Casimir inequalities for a spin-(5/2, ½, ½, ½, 1) Heisenberg strip with five sites, two triangles and one pendant spin per cell

Each cell n ∈ ℤ has spins aₙ, bₙ, cₙ, dₙ and fₙ of lengths 5/2, ½, ½, ½ and 1 (ħ = 1), and

H = Σₙ [4 (aₙ·bₙ + aₙ·dₙ + dₙ·aₙ₊₁ + cₙ·fₙ) + bₙ·cₙ + bₙ·dₙ + dₙ·bₙ₊₁].

Bound the ground-state energy per cell, e, in exact rationals by adding angular momenta.

Bounds and percentage ranges are rounded outwards (lower ends down, upper ends up), but a fraction's decimal after ≈ is rounded to the nearest. The gap and percentages come from the printed bounds.

Averaged over n, let x = ⟨aₙ·bₙ⟩, y = ⟨aₙ·dₙ + dₙ·aₙ₊₁⟩/2, z = ⟨bₙ·cₙ⟩, u = ⟨bₙ·dₙ + dₙ·bₙ₊₁⟩/2 and v = ⟨cₙ·fₙ⟩, so that e = 4x + 8y + z + 2u + 4v. A block here is two groups of spins, with one coupling inside each and one between them. The pairs in a group of total length A add up to [A(A + 1) − Σs(s + 1)]/2, and groups of lengths A ≥ B have a scalar product in [−B(A + 1), AB]. A block's lowest level, averaged over its images under the lattice's symmetries, is a linear inequality on the means, and a linear program combines these.

Single bonds give x ≥ −7/4, y ≥ −7/4, z ≥ −3/4, u ≥ −3/4 and v ≥ −1, so e ≥ −7 − 14 − 3/4 − 3/2 − 4 = −109/4 = −27.25.

Blocks of three spins:
- With a₁ + d₁ of length 2 or 3, 6 b₁·(a₁ + d₁) + a₁·d₁ is at least −9 − 7/4 = −43/4 or −12 + 5/4 = −43/4, so 6x + y + 6u ≥ −43/4 (the last optimum had −67/4).
- b₁·(a₁ + c₁) ≥ −½×(3 + 1), so x + z ≥ −2 (was −5/2).
- d₁·(a₁ + a₂) ≥ −½×(5 + 1), so y ≥ −3/2 (was −7/4).
Then e = x + (1/3)(6x + y + 6u) + (x + z) + (23/3)y + 4v ≥ −7/4 − 43/12 − 2 − 23/2 − 4 = −137/6 ≈ −22.8333. An optimal point is x = −7/4, y = −3/2, z = −1/4, u = 5/24, v = −1. Such blocks of four, five or six gain nothing in x, y, z, u and v alone.

Bring in the uncoupled p = ⟨aₙ·bₙ₊₁ + bₙ·aₙ₊₁⟩/2 and q = ⟨aₙ·aₙ₊₁⟩, which must cancel in the end:
- With a₁ + b₁ + a₂ of length ½, 3/2, 5/2, 7/2, 9/2 or 11/2, 9 d₁·(a₁ + b₁ + a₂) + a₁·b₁ + a₁·a₂ + b₁·a₂ is at least −31/2, −37/2, −41/2, −43/2, −43/2 or −41/2, so x + 18y + 9u + p + q ≥ −43/2.
- With a₁ + b₁ of length 2 or 3, −6 a₂·(a₁ + b₁) + 5 a₁·b₁ is at least −30 − 35/4 = −155/4 or −45 + 25/4 = −155/4, so 5x − 6p − 6q ≥ −155/4.
Then e = (70/27)x + (2/9)(x + 18y + 9u + p + q) + (x + z) + (1/27)(5x − 6p − 6q) + 4y + 4v ≥ −245/54 − 43/9 − 2 − 155/108 − 6 − 4 = −91/4 = −22.75. An optimal point is x = −7/4, y = −3/2, z = −1/4, u = 1/4, v = −1, p = −5/4, q = 25/4.

All two-group blocks of up to six among seven consecutive spins (ordered a₁, b₁, c₁, d₁, f₁, a₂, …), with 24 unknowns, stay at −91/4. The uncoupled p and q were picked with hindsight, by trying subsets of the means in this program's certificate.

From above, take products of blocks in which two groups at full length are coupled to their least total spin. The projection theorem gives the moments, and a bond between blocks has their product. Periods of 1 and 2 cells were searched.
- Single spins, repeated every cell: point a₁, c₁ up and b₁, d₁, f₁ down. Then x = −5/4, y = −5/4, z = −1/4, u = 1/4 and v = −1/2, so e ≤ −67/4 = −16.75.
- Pairs, repeated every cell: couple a₁ with b₁ to total spin 2, pointing up, so that ⟨a₁·b₁⟩ = −7/4, ⟨aᶻ₁⟩ = 7/3 and ⟨bᶻ₁⟩ = −1/3; couple f₁ with c₁ to total spin ½, pointing down, so that ⟨c₁·f₁⟩ = −1, ⟨fᶻ₁⟩ = −2/3 and ⟨cᶻ₁⟩ = 1/6; point d₁ down. Then x = −7/4, y = −7/6, z = −1/18, u = 1/6 and v = −1, so e ≤ −361/18 ≈ −20.0556.
- Up to five spins, repeated every two cells: couple f₁ with c₁ to total spin ½, pointing down, so that ⟨c₁·f₁⟩ = −1, ⟨fᶻ₁⟩ = −2/3 and ⟨cᶻ₁⟩ = 1/6; likewise f₂ with c₂, pointing down; couple a₂ + a₃ (spin 5) with b₂ + d₂ + b₃ (spin 3/2) to total spin 7/2, pointing up, so that, for example, ⟨a₂·b₂⟩ = −3/2, ⟨aᶻ₂⟩ = 7/3 and ⟨bᶻ₂⟩ = −7/18; point d₁ down. Then x = −3/2, y = (−2×7/6 − 2×3/2)/4 = −4/3, z = −7/108, u = (2×7/36 + 2×1/4)/4 = 2/9 and v = −1, so e ≤ −2191/108 ≈ −20.2870.

Numerically, locally translation-invariant density matrices on 9 spins certify e ≥ −22.394 (4 s for the best cluster tried), and a matrix-product state of bond dimension 32 certifies e ≤ −22.255 (2 s). The gap between the rational bounds −91/4 and −2191/108 is 2.46, about 11% of |e| ≈ 22.255. By the numerical bounds, the rational lower bound's own error is 14 to 21% of that gap.

The matrix-product state has x = −1.73792, y = −1.45676, z = −0.09753, u = 0.21931, v = −0.99777, p = −0.88343 and q = 5.43414 (uncertified). Its excess over −91/4, which includes its own error, is the sum of each inequality's slack times its multiplier:

inequality | slack | multiplier | product
x ≥ −7/4 | 0.01208 | 70/27 | 0.0313
x + 18y + 9u + p + q ≥ −43/2 | 0.06490 | 2/9 | 0.0144
x + z ≥ −2 | 0.16455 | 1 | 0.1646
5x − 6p − 6q ≥ −155/4 | 2.75614 | 1/27 | 0.1021
y ≥ −3/2 | 0.04324 | 4 | 0.1730
v ≥ −1 | 0.00223 | 4 | 0.0089

These products, from the rounded means, add up to 0.4943.

With coupling J on the x, y and v bonds, e = Jx + 2Jy + z + 2u + Jv. Keep to coupled pairs. Other blocks then matter too:
- b₁·(c₁ + d₁) ≥ −½×(1 + 1), so z + u ≥ −1.
- With b₁ + d₁ of length 0 or 1, 2 a₁·(b₁ + d₁) + 7 b₁·d₁ is at least 0 − 21/4 = −21/4 or −7 + 7/4 = −21/4, so 2x + 2y + 7u ≥ −21/4.
- c₁·(b₁ + f₁) ≥ −½×(3/2 + 1), so z + v ≥ −5/4.
- b₂·(d₁ + c₂ + d₂) ≥ −½×(3/2 + 1), so z + 2u ≥ −5/4.

J | optimal x, y, z, u, v | e ≥
0 to 4/7 | −1/4, −3/2, −3/4, −1/4, −1/2 | −5/4 − (15/4)J
4/7 to 11/14 | −5/4, −3/2, −3/4, 1/28, −1/2 | −19/28 − (19/4)J
11/14 to 1 | −41/24, −3/2, −7/24, 1/6, −23/24 | 1/24 − (17/3)J
1 to 2 | −41/24, −3/2, −1/4, 1/6, −1 | 1/12 − (137/24)J
2 to 8 | −7/4, −3/2, −1/4, 5/24, −1 | 1/6 − (23/4)J